First hole band in a continuum model of twisted bilayer WS₂ at 3.7°

Take a moiré period of 4.9 nm and a mass of 0.4 mₑ, rounded so that a wave p = (h, j), in reciprocal vectors 60° apart, costs 209|p|² = 209(h² + hj + j²) meV. Summing over g = (1, 0), (−1, 1), (0, −1), and with illustrative couplings, one valley's holes see −16 Σ cos(g·r + 50°) in layer 1 and −16 Σ cos(g·r − 50°) in layer 2. Tunnelling out of layer 2 multiplies by −6 Σ exp(iq·r), over q = (−1/3, −1/3), (2/3, −1/3), (−1/3, 2/3). Bloch vector k has p = k + G + K in layer 1 and k + G − K in layer 2, with K = (1/3, 1/3). G is any reciprocal vector. With bands E₁(k) ≤ E₂(k) ≤ …, bound the first one's width W and the gap Δ = min E₂ − max E₁, and test whether the band is topological.

Bounds not marked as approximate are rounded outwards (lower ones down, upper ones up), scaled squared distances up and margins down. Percentages and bounds on W and Δ come from the printed numbers.

The potential is at least −30.9 and the tunnelling at most 18 in norm, so H ≥ 209|p|² − 48.9. Using that on the waves beyond a cutoff, in the Schur complement, gives a lower matrix to set against Ritz's. At Γ and ±K, combine each wave with its turns by 120°, which takes (1, 0) to (−1, 1), and by 240°, weighted by 1, ωᵐ and ω²ᵐ, with ω = exp(2πi/3). H conserves this rotation index m, and the waves with |p|² ≤ 1/3 give these small matrices:

k | m | layer: diagonal entry | size of coupling | lowest level ≤ | with more waves
Γ | 0 | 1: 209/3 − 16 cos 50° ≈ 59.38; 2: 209/3 − 16 cos 50° ≈ 59.38 | 12 | 47.4 | [45.9, 46.0]
Γ | 1 | 1: 209/3 − 16 cos 170° ≈ 85.42; 2: 209/3 − 16 cos 170° ≈ 85.42 | 6 | 79.5 | [76.7, 76.8]
Γ | 2 | 1: 209/3 − 16 cos 290° ≈ 64.19; 2: 209/3 − 16 cos 290° ≈ 64.19 | 6 | 58.2 | [57.8, 57.9]
K | 0 | 1: 209/3 − 16 cos 50° ≈ 59.38; 2: 0 | 6√3 | −1.7 | [−3.7, −3.6]
K | 1 | 1: 209/3 − 16 cos 290° ≈ 64.19 | – | 64.2 | [63.2, 63.3]
K | 2 | 1: 209/3 − 16 cos 170° ≈ 85.42 | – | 85.5 | [83.2, 83.3]

Inversion with the layers swapped gives −K the levels of K, with the same m. In the whole zone |k| ≤ 1/√3, and one lower matrix serves for all levels below 62 if the omitted waves lie higher:

waves | omitted waves at least | upper − lower for E₁ and E₂ at the corners
24 | 209(√(13/3) − 1/√3)² − 48.9 ≈ 424 | up to about 0.12
42 | 209(√(19/3) − 1/√3)² − 48.9 ≈ 737 | up to about 0.00043

The symmetry k → −k, the rotations and a mirror with complex conjugation leave 1/12 of the zone, a triangle with corners Γ = (0, 0), M = (1/2, 0) and K = (1/3, 1/3). Cut it into cells, and let μ ≤ E₁ be the lower matrix's least eigenvalue. For any point c, μ − 209|k − c|² is concave in k, so its least value at the corners bounds the whole cell. With rounded entries, four triangles give E₁ ≥ −4.0:

corners | μ there | c | 209 × squared distance to c | least difference
Γ, M, (1/6, 1/6) | 45.9, 7.6, 12.3 | (0.38, 0.06) | 35.7, 2.3, 7.2 | 5.1
(1/6, 1/6), (1/3, 1/12), K | 12.3, 7.6, −3.7 | (0.33, 0.32) | 15.8, 11.6, 0.1 | −4.0
(1/3, 1/12), (5/12, 1/6), K | 7.6, 0.2, −3.7 | (0.33, 0.32) | 11.6, 3.8, 0.1 | −4.0
(1/3, 1/12), M, (5/12, 1/6) | 7.6, 7.6, 0.2 | (5/12, 1/6) | 4.4, 4.4, 0 | 0.2

From above, freeze each cell's lowest state at its centre. Its energy is convex in k, so the corners prove E₁ ≤ 53.3:

corners | frozen state's energy there
Γ, (1/4, 0), (1/12, 1/12) | 53.3, 22.0, 32.3
(1/12, 1/12), (1/4, 0), (1/6, 1/6) | 31.5, 22.6, 13.5
(1/6, 1/6), M, K | 13.0, 12.3, −2.8
(1/4, 0), M, (1/6, 1/6) | 21.6, 9.7, 15.0

E₂ is bounded from below like E₁, after adding to the lower matrix a large multiple of the projector on the centre's lowest state, which has rank one. Conversely, E₁ ≤ −3.622 at K, E₁ ≥ 45.939 at Γ and E₂ ≤ 21.726 at M, so Δ ≤ −24.213 and W ≥ 49.561. The slack is the distance to that, as a share of it. Now bisect the worst cell repeatedly, each half keeping its parent's bound if that is better. Here the corner values and distances aren't rounded.

triangles, at most | min E₁ ≥ | max E₁ ≤ | min E₂ ≥ | W ≤ | slack | time
4 | −3.7 | 53.3 | 18.4 | 57.0 | 15% | 0.1 s
16 | −3.682 | 45.946 | 21.645 | 49.628 | 0.14% | 0.3 s

So 49.561 ≤ W ≤ 49.628 and −24.301 ≤ Δ ≤ −24.213 meV. The bands overlap in energy, so these bounds don't show that band 1 is separate, or decide its Chern number.

As the tunnelling varies from its 6 meV, these are the lowest state's m and the least margin by which it lies below the next:

tunnelling | Γ | K | −K
2 | 0, by 7.4 | 0, by 60 | 0, by 60
5 | 0, by 10 | 0, by 62 | 0, by 62
12 | 0, by 18 | 0, by 70 | 0, by 70
30 | 0, by 38 | 0, by 87 | 0, by 87